Seven quantum particles joined as a network of 14 bonds: bounds from springs

Seven distinguishable particles of mass 1 move in the two-dimensional continuum at zero total momentum. They are bonded along 14, 23, 25, 26, 27, 35, 36, 37, 45, 46, 47, 56, 57, 67, and H = Σpᵢ²/2mᵢ + Σ_bonds v(r), with ħ = 1. Bound the ground-state energy E for v = −1/r and v = r^(3/2).

Bounds are rounded outwards (lower ones down, upper ones up), and the constants in their formulas in the safe direction. Percentages come from the printed numbers.

If the kinetic energy is at least Σap², with each p conjugate to its bond, then E is at least the sum of the lowest levels e(a) of ap² + v. The naive split divides each particle's 1/2m equally among its bonds. Any springs kr²/2 on the bonds give a split that wastes nothing: if their ground state has ⟨r²⟩ = D on a bond, then a = kD²/2 and p = Σₗ⟨rₗ·r⟩pₗ/⟨r²⟩ (optimized Hall–Post). In the tables D, a and e are rounded down in turn, and sums count each bond of a row. For k = 1 the normal modes' z = ω² solve (z − 5)(z − 6)²(z³ − 11z² + 33z − 21) = 0, and are 0.867, 3.86, 5, 6, 6, 6.27, so Σω = ΣD ≈ 12.5.
bonds | naive a | D | a
14 | 1/2 + 1/8 = 5/8 | 1.302341 | 0.848046
23 | 1/8 + 1/8 = 1/4 | 0.894427 | 0.399999
25, 26, 27, 35, 36, 37 | 1/8 + 1/10 = 9/40 | 0.863677 | 0.372968
45, 46, 47 | 1/8 + 1/10 = 9/40 | 0.902412 | 0.407173
56, 57, 67 | 1/10 + 1/10 = 1/5 | 0.816496 | 0.333332

For v = −1/r, scaling gives e(a) = −1/a. The best springs obey k ∝ 1/D^(3/2), solved by iteration (0.06 s) and rounded.
bond | naive e | e at k = 1 | tuned k | D | a | e
14 | −1.600 | −1.180 | 0.12 | 3.4962 | 0.7334 | −1.364
23 | −4.000 | −2.501 | 0.84 | 0.9556 | 0.3835 | −2.608
25 (×6) | −4.445 | −2.682 | 0.9 | 0.9107 | 0.3732 | −2.680
45 (×3) | −4.445 | −2.456 | 0.74 | 1.0372 | 0.3980 | −2.513
56 (×3) | −5.000 | −3.001 | 1 | 0.8497 | 0.3609 | −2.771
Summing over bonds gives E ≥ −60.605 (naive), −36.144 (k = 1) and −35.904 (tuned k). Parabolas α + 2.66 kr²/2 that touch v lie above it, so envelope theory gives Σα + Σω ≤ −26.900 + 10.993 × √2.66, and E ≤ −8.970. A Gaussian with variances sD has ⟨H⟩ ≤ 2.7482/s − 17.602/√s, so E ≤ −28.184 at s = 0.0975. Write it as exp(−ρ²/4s). Any function of this hyperradius ρ sees at most −0.91607∇² − 57.069/ρ in 12 dimensions, the operator that reproduces those terms, so E ≤ −29.382.
Thus −35.904 ≤ E ≤ −29.382. Relative to the best upper bound, the three splits fall short by 106%, 23% and 22%, and the envelope misses by 69%. Tuning the springs closes 4% of the gap left at k = 1.

For v = r^(3/2), scaling gives e(a) ≥ 1.88446 a^(3/7). The best springs obey k ∝ 1/D^(1/4), solved by iteration (0.06 s) and rounded.
bond | naive e | e at k = 1 | tuned k | D | a | e
14 | 1.540 | 1.755939 | 0.88 | 1.383147 | 0.841762 | 1.750351
23 | 1.040 | 1.272450 | 0.98 | 0.900754 | 0.397565 | 1.269125
25 (×6) | 0.994 | 1.234859 | 0.99 | 0.868331 | 0.373229 | 1.235229
45 (×3) | 0.994 | 1.282181 | 0.97 | 0.914664 | 0.405755 | 1.280265
56 (×3) | 0.945 | 1.176808 | 1 | 0.819920 | 0.336134 | 1.181037
Summing over bonds gives E ≥ 14.361 (naive), 17.814510 (k = 1) and 17.814756 (tuned k). Parabolas α + 1.68 kr²/2 that touch v lie above it, so envelope theory gives Σα + Σω ≤ 2.670 + 12.380 × √1.68, and E ≤ 18.717. A Gaussian with variances sD has ⟨H⟩ ≤ 3.09481/s + 20.0752 s^(3/4), so E ≤ 17.834 at s = 0.405. Functions of its hyperradius see at most −1.03161∇² + 3.16199 ρ^(3/2) in 12 dimensions, so E ≤ 17.829.
Thus 17.814756 ≤ E ≤ 17.829. Relative to the best upper bound, the three splits fall short by 19%, 0.081% and 0.080%, and the envelope misses by 5.0%. Tuning the springs closes 2% of the gap left at k = 1.